From D towards DQG, one inequality at a time: HOSe, (9e, 7o)

The model geometry is Cs, with these bond lengths in Å: Se–O 1.78; O–H 0.97. Angle: H–O–Se 107°. H is the Coulomb Hamiltonian of 9 electrons in the 7 natural orbitals of a ²A″ CASSCF/def2-TZVP solution, with 17 inner orbitals (13 a′, 4 a″) kept full. This finite model is defined by its integrals in double precision, and its lower bounds say nothing about the continuum.

Orbitals (Cs labels; main atomic weights):
1 (a′): Se 4s
2 (a″): π(Se–O); O 2p 86%, Se 4p 13%
3 (a′): σ(O–H); O 2p 66%, H 1s 28%
4 (a′): σ(Se–O); O 2p 66%, Se 4p 30%
5 (a″): π*(Se–O); Se 4p 87%, O 2p 13%
6 (a′): σ*(Se–O); Se 4p 55%, O 2p 23%, non-valence 13%
7 (a′): σ*(O–H); H 1s 59%, O 2p 22%, non-valence 12%

The determinant Φ with occupations |2222100⟩ and unpaired spins up lies at −2475.2779 hartree. E is H's lowest doublet eigenvalue, in millihartree (mEh) from there, and −E will be called the correlation energy. Starting from the D lower bound, how much does each short violated inequality of type Q or G buy?

Energy bounds are rounded outwards (lower ones down, upper ones up). The gaps and percentages that follow come from the printed numbers.

⟨H⟩ is linear in the one- and two-electron density matrices (the moments), so its minimum under conditions that every state obeys is a lower bound, here certified in interval arithmetic. The minimizing moments are called the optimum. With annihilators a, occupations n = a†a and their total N, ⟨B†B⟩ ≥ 0 for any linear combination B of monomials aa (D), a†a† (Q) or a†a (G). With S_z = S = 1/2, the sum rules are ⟨X(N↑ − 5)⟩ = ⟨X(N↓ − 4)⟩ = ⟨XS₊⟩ = 0 for X = 1 or a†a.

Full CI (240 ²A″ functions) gives a state Ψ with the leading weights |2222100⟩ 0.962, |2220120⟩ 0.012, |2121210⟩ 0.0083, |2202102⟩ 0.0081, |2211111⟩ 0.0055, |2112201⟩ 0.0011 and occupations 1.999, 1.989, 1.976, 1.960, 1.010, 0.042, 0.025. Ψ proves E ≤ −70.98 and is numerically exact, so a lower bound's gap to that is its own slack. D gives E ≥ −7085.2, a gap of 9882% of the correlation energy, and DQG gives E ≥ −74.15 (4.5%, in 0.6 s). Each step below finds a few monomials that expose a violation in the last optimum, imposes the condition on all their combinations (a small block of its matrix), and minimizes again. Progress is given as a share of the way from D to DQG. Moments are uncertified, and those of the D optimum include the occupations 4.214, 0.002, 3.518, 0.355, 0.002, 0.107, 0.801.

Step 1. The optimum violates G on orbitals 1 [Se 4s] and 3 [σ(O–H)]. For B = a†₁↑a₃↓, B†B = (1−n₁↑)n₃↓ = n₃↓ − n₁↑n₃↓ has the mean 0.001 in Ψ, but −5.781 in that optimum. Then E ≥ −6577.0, up by 508.2, and 7.2% of the way.

Step 2. The optimum violates G on orbitals 1 [Se 4s] and 3 [σ(O–H)]. For B = a†₁↑a₃↑, B†B = (1−n₁↑)n₃↑ = n₃↑ − n₁↑n₃↑ has the mean 0.001 in Ψ, but −5.046 in that optimum. Then E ≥ −6228.9, up by 348.1, and 12% of the way.

Step 3. The optimum violates G on orbitals 1 [Se 4s] and 3 [σ(O–H)]. For B = a†₁↓a₃↑, B†B = (1−n₁↓)n₃↑ = n₃↑ − n₁↓n₃↑ has the mean 0.001 in Ψ, but −4.601 in that optimum. Then E ≥ −6018.7, up by 210.2, and 15% of the way.

Step 4. The optimum violates G on orbitals 1 [Se 4s] and 4 [σ(Se–O)]. For B = a†₁↑a₄↑, B†B = (1−n₁↑)n₄↑ = n₄↑ − n₁↑n₄↑ has the mean 0.001 in Ψ, but −4.844 in that optimum. Then E ≥ −5649.4, up by 369.3, and 20% of the way.

Step 5. The optimum violates G on orbitals 3 [σ(O–H)] and 5 [π*(Se–O)]. For B = a†₃↓a₅↑, B†B = (1−n₃↓)n₅↑ = n₅↑ − n₃↓n₅↑ has the mean 0.012 in Ψ, but −2.357 in that optimum. Then E ≥ −5518.6, up by 130.8, and 22% of the way.

Step 6. The optimum violates G on orbitals 3 [σ(O–H)] and 5 [π*(Se–O)]. For B = a†₃↑a₅↓, B†B = (1−n₃↑)n₅↓ = n₅↓ − n₃↑n₅↓ has the mean 0.001 in Ψ, but −2.009 in that optimum. Then E ≥ −5447.0, up by 71.6, and 23% of the way.

Step 7. The optimum violates G on orbitals 1 [Se 4s] and 4 [σ(Se–O)]. For B = a†₁↓a₄↑, B†B = (1−n₁↓)n₄↑ = n₄↑ − n₁↓n₄↑ has the mean 0.001 in Ψ, but −1.611 in that optimum. Then E ≥ −5422.6, up by 24.4, and 24% of the way.

Step 8. The optimum violates G on orbitals 3 [σ(O–H)] and 4 [σ(Se–O)]. For B = a†₃↑a₄↑, B†B = (1−n₃↑)n₄↑ = n₄↑ − n₃↑n₄↑ has the mean 0.011 in Ψ, but −1.480 in that optimum. Then E ≥ −5371.6, up by 51.0, and 24% of the way.

Step 9. The optimum violates G on orbitals 1 [Se 4s] and 2 [π(Se–O)]. For B = a†₁↑a₂↑, B†B = (1−n₁↑)n₂↑ = n₂↑ − n₁↑n₂↑ has the mean 0.001 in Ψ, but −3.911 in that optimum. Then E ≥ −5265.8, up by 105.8, and 26% of the way.

Step 10. The optimum violates G on orbitals 1 [Se 4s], 3 [σ(O–H)], 4 [σ(Se–O)] and 7 [σ*(O–H)]. Take B₁ = a†₄↓a₇↑ and B₂ = a†₁↓a₃↑.
rounded mean of | Ψ | after step 9
B₁†B₁ = (1−n₄↓)n₇↑ = n₇↑ − n₄↓n₇↑ | 0.002 | 0.154
B₂†B₂ = (1−n₁↓)n₃↑ = n₃↑ − n₁↓n₃↑ | 0.001 | 0.000
B₁†B₂ = a†₇↑a₄↓a†₁↓a₃↑ = a†₁↓a†₇↑a₄↓a₃↑ | 0.000 | 1.725
In the last column B₂ has a mean square of about zero, which by Cauchy–Schwarz leaves no room for such a cross term. For B = B₁ − B₂, ⟨B†B⟩ = 0.154 + 0.000 − 2×1.725 = −3.296, against 0.003 in Ψ. Then E ≥ −5118.4, up by 147.4, and 28% of the way.

Some later steps, taken in the same way:
step | type | the block's lowest eigenvalue | E ≥ | of the way | gap over −E
15 | G | −1.5 | −4872.3 | 32% | 6764%
20 | G | −1.4 | −4481.1 | 37% | 6213%
30 | G | −0.61 | −3995.2 | 44% | 5529%
40 | G | −0.78 | −3568.6 | 50% | 4928%

At step 10, withdrawing the block of step 1, 2, 3, 4, 5, 6, 7, 8, 9 or 10 would cost 171.0, 271.3, under 0.1, 336.9, 134.1, 217.8, 261.4, 94.2, 205.6 or 147.4 mEh. After step 40, the whole matrices still have an eigenvalue of −1.4 in Q and −5.7 in G.